Weighted clusters for the spin-1/2 Heisenberg model in a field on a planar tiling (3⁶; 3².4.3².4; 3².4²; 4⁶), J = (1, 0.5, 0.5, 1), h = 1.2

Spins 1/2 sit on an infinite planar tiling with the polygons (3⁶; 3².4.3².4; 3².4²; 4⁶) around its vertices. Its 2D cell has twelve sites (A1 to A3, B1, B2, C, D1 to D6), and B2(−1,0) is B2 shifted by (−1,0) cells. Each cell's 30 bonds form four symmetry classes:
class 1, J₁ = 1: A1–B1, A1–B2(−1,0), A2–B1, A2–B2, A3–B1, A3–B2(−1,1) (making a connected net)
class 2, J₂ = 0.5: A1–D1, A1–D3, A1–D5(−1,0), A1–D6, A2–D1, A2–D2, A2–D4, A2–D5, A3–D2, A3–D3(0,1), A3–D4(−1,1), A3–D6 (making a connected net)
class 3, J₃ = 0.5: B1–D1, B1–D2, B1–D6, B2–D3(1,0), B2–D4, B2–D5 (making three-arm stars)
class 4, J₄ = 1: C–D1, C–D2(0,−1), C–D3, C–D4, C–D5(0,−1), C–D6(1,−1) (making six-arm stars)
H = Σ J Sᵢ·Sⱼ − h Σ Sᶻᵢ counts each bond once, with h = 1.2 and ħ = 1. Bound the ground-state energy per site, e.

Bounds are rounded outwards (lower ones down, upper ones up), and the levels in the term-by-term sum down. Unless stated otherwise, gaps and percentages come from the printed numbers.

Let c₁, c₂, c₃, c₄ be the means of ⟨S·S⟩ over each class and m(A), m(B), m(C), m(D) those of ⟨Sᶻ⟩ over each letter's sites. Then e = 0.5 c₁ + 0.5 c₂ + 0.25 c₃ + 0.5 c₄ − 0.3 m(A) − 0.2 m(B) − 0.1 m(C) − 0.6 m(D). Let each bond take the field 0.3 |J| from an A site, (4/15)|J| from a B site, 0.2 |J| from a C site and 0.48 |J| from a D site. One bond splits by its total Sᶻ, with levels −0.25 ± √(0.5² + (1/60)²), −1/30, 8/15 in class 1; −0.125 ± √0.064525, −0.07, 0.32 in class 2; −0.125 ± √(0.25² + (4/75)²), −37/600, 187/600 in class 3; −0.25 ± √0.2696, −0.09, 0.59 in class 4. Term by term, e ≥ −(1/2) × 0.7503 − 0.3791 − (1/2) × 0.3807 − (1/2) × 0.7693 > −1.3293.

Any state bounds e from above. These repeat a unit along the given cell vectors, perhaps with commuting or disjoint gates on top, so that interval arithmetic can evaluate them on the infinite lattice.
optimized unit | repeated by | e ≤
twelve unentangled spins | (1,0) (0,1) | −0.5187
twelve spins with 30 commuting gates exp(−iθSᶻSᶻ), one a bond, in local axes | (1,0) (0,1) | −0.6180
one 12-site cluster | (1,0) (0,1) | −0.6075
one 16-site and one 8-site cluster joined by four 4-site gates | (1,0) (1,−2) | −0.6269

For Anderson's cluster bound, spread one cell's total couplings, 6 for c₁, 6 for c₂, 3 for c₃, 6 for c₄, −3.6 for m(A), −2.4 for m(B), −1.2 for m(C) and −7.2 for m(D), over the matching terms in a cluster, to make an operator W. Averaged over its symmetry copies, ⟨W⟩ = 12e in the ground state, so e ≥ λ/12 for its lowest eigenvalue λ. The weights can be tuned, and other terms added with weights that cancel over equivalent places, since neither changes that average. These are six of 49 clusters tried with tuned weights, each the best trade-off of bound and simplicity in its size range, except IV, picked as a weaker contrast:
I, D1 with its four neighbours and one further site: D1, B1, C, D5(0,−1), A1, A2
II, D1 with its four neighbours and three further sites: D1, B1, C, A3, A1, A2, D3, D4
III, a class-4 bond with seven of its eight neighbours and one further site: C, D1, B1, A3, A1, A2, D3, D4, D2(0,−1), D6(1,−1)
IV, B1 with its six neighbours and three further sites: B1, D1, D2, D6, A1, A2, A3, C, C(0,1), C(−1,1)
V, a class-4 bond with its eight neighbours and one further site: C, D1, B1, D5(0,−1), A3, A1, A2, D3, D4, D2(0,−1), D6(1,−1)
VI, a class-4 bond with seven of its eight neighbours and five further sites: C, D1, B1, A3, A1, A2, D3, D4, D2(0,−1), D6(1,−1), B2, B2(−1,0), A3(0,−1), A3(1,−1)

The table has certified lower bounds on e, with the number of free weights in brackets. The gap is from a row's best bound to the best trial state's energy, relative to that energy's magnitude, 0.6269.
cluster | sites | bonds by class | equal weights | tuned weights | added pair terms | added three-site terms | gap | seconds
I | 6 | 2+2+1+2 | −0.7386 | −0.7267 (2) | −0.7267 (4) | −0.7267 (5) | 16% | 0.4
II | 8 | 3+4+1+3 | −0.7136 | −0.6797 (5) | −0.6773 (13) | −0.6771 (24) | 8.0% | 1
III | 10 | 3+4+1+5 | −0.7131 | −0.6634 (7) | −0.6606 (25) | −0.6603 (74) | 5.3% | 5
IV | 10 | 3+6+3+3 | −0.7301 | none free | none free | none free | 16% | 0.2
V | 11 | 3+4+1+6 | −0.7136 | −0.6588 (9) | −0.6553 (37) | −0.6547 (141) | 4.4% | 30
VI | 14 | 7+8+3+5 | −0.6908 | −0.6519 (14) | −0.6474 (64) | not run | 3.3% | 53
On VI, tuned weights close 61% of the gap from −0.6908 and added pair terms 7.0%. The 8 sites of II beat the 10 of IV by 0.053.

Number the sites of V from 1 to 11. Each row's terms share its weight evenly.
for | terms | equal weight | mean in a ground state of that W | tuned weight
c₁ | 3–5 | 2 | −0.236 | 1.6
c₁ | 3–6, 3–7 | 4 | −0.417 | 4.4
c₂ | 2–6, 2–7 | 3 | −0.225 | 5.5
c₂ | 6–8, 7–9 | 3 | −0.315 | 0.5
c₃ | 2–3 | 3 | 0.068 | 3
c₄ | 1–2 | 1 | −0.323 | 2.7
c₄ | 1–4 | 1 | −0.321 | 0.6
c₄ | 1–8, 1–9 | 2 | −0.317 | 1.4
c₄ | 1–10, 1–11 | 2 | −0.321 | 1.3
m(A) | 5 | −1.2 | 0.385 | −0.2
m(A) | 6, 7 | −2.4 | −0.086 | −3.4
m(B) | 3 | −2.4 | 0.070 | −2.4
m(C) | 1 | −1.2 | −0.315 | −1.2
m(D) | 2 | −1.2 | 0.380 | −6.3
m(D) | 4 | −1.2 | 0.471 | −0.1
m(D) | 8, 9 | −2.4 | 0.370 | −0.7
m(D) | 10, 11 | −2.4 | 0.471 | −0.1
Equal weights let m(A) be −0.086 on site 6 but 0.385 on the equivalent site 5. Tuning gives these two terms the weights −1.7 and −0.20, and both means become −0.181 in a mixture of the tuned W's lowest states. For total Sᶻ = −1/2, 1/2, 3/2, 5/2, 7/2, W's lowest levels are −7.5690, −7.7640, −7.9062, −7.9059, −7.7062, and no other sector goes below the least of them. With these rounded weights, interval Cholesky factorization proves W ≥ −7.9062, so e ≥ −0.6589. The table's −0.6588 comes from a separate certificate, with the weights tuned to seven decimals.

That optimum still tells apart operators that the lattice makes equivalent. Added terms equalize the sets (a), (b) and (c) in turn, each the best of up to four tried, using six of the 28 further free weights.
set | added terms | mean just before its turn | weight
(a) | SˣSˣ + SʸSʸ on 2–10, 2–11 | 0.069 | −1.15
(a) | SˣSˣ + SʸSʸ on 4–8, 4–9 | 0.081 | 0.55
(a) | SˣSˣ + SʸSʸ on 8–9 | 0.081 | 0.33
(a) | SˣSˣ + SʸSʸ on 10–11 | 0.083 | 0.27
(b) | SˣSˣ + SʸSʸ on 2–4 | 0.065 | −0.56
(b) | SˣSˣ + SʸSʸ on 8–11, 9–10 | 0.078 | 0.56
(c) | SˣSˣ + SʸSʸ on 2–8, 2–9 | 0.069 | −0.65
(c) | SˣSˣ + SʸSʸ on 4–10, 4–11 | 0.078 | 0.3
(c) | SˣSˣ + SʸSʸ on 8–10, 9–11 | 0.080 | 0.35
The 17 earlier weights are now 1.61, 4.39, 5.57, 0.43, 3, 2.7, 0.62, 1.44, 1.24, −0.17, −3.43, −2.4, −1.2, −7.26, 0.05, −0.12, 0.13. With this rounding, W ≥ −7.8889, so e ≥ −0.6575, a gain of 0.0014. With unrounded weights, the three steps bring 62%, 18% and 20% of the gain. The table's −0.6553 comes from a separate certificate, with all 37 free weights tuned to seven decimals.

The best lower bound is the table's entry for VI with added pair terms, whose certificate isn't printed. So −0.6474 ≤ e ≤ −0.6269, which is 0.1082 to 0.1287 below the unentangled state's −0.5187. Diagonalizing 12 sites with periods (1,0) (0,1) gives an uncertified −0.6483, which the lower bound rules out for the infinite lattice.
uncertified mean | optimum of cluster VI | best trial state | difference × coefficient in e
c₁ | −0.3811 | −0.3660 | 0.0076
c₂ | −0.2121 | −0.2050 | 0.0036
c₃ | 0.1576 | 0.1756 | 0.0045
c₄ | −0.3424 | −0.3288 | 0.0068
m(A) | −0.1681 | −0.2564 | 0.0265
m(B) | 0.2190 | 0.2917 | −0.0145
m(C) | −0.3149 | −0.3467 | 0.0032
m(D) | 0.4284 | 0.4570 | −0.0172
The last column adds up to 0.0205, which is cluster VI's gap.

Retuning cluster V, without added terms, at other values of h gives these bounds, beside some of its uncertified means:
h | e ≥ | m(A) | m(B) | m(C) | m(D)
0.45 | −0.5537 | −0.27 | 0.18 | −0.29 | 0.37
0.7 | −0.5861 | −0.29 | 0.21 | −0.30 | 0.39
0.95 | −0.6212 | −0.28 | 0.23 | −0.30 | 0.40
1.45 | −0.7101 | 0.04 | 0.09 | −0.28 | 0.43
1.7 | −0.7759 | 0.36 | −0.11 | −0.31 | 0.47
2.2 | −0.9186 | 0.34 | −0.03 | −0.30 | 0.47
Used as a trial state at another h, the original ground state has energy e + (−0.25 m(A) − (1/6)m(B) − (1/12)m(C) − 0.5 m(D))(h − 1.2), which can't be below that row's bound. Since e ≤ −0.6269, h = 2.2 gives 0.25 m(A) + (1/6)m(B) + (1/12)m(C) + 0.5 m(D) ≤ (−0.9186 + 0.6269)/(−1) ≤ 0.292 and h = 0.45 gives 0.25 m(A) + (1/6)m(B) + (1/12)m(C) + 0.5 m(D) ≥ (−0.5537 + 0.6269)/0.75 ≥ 0.097.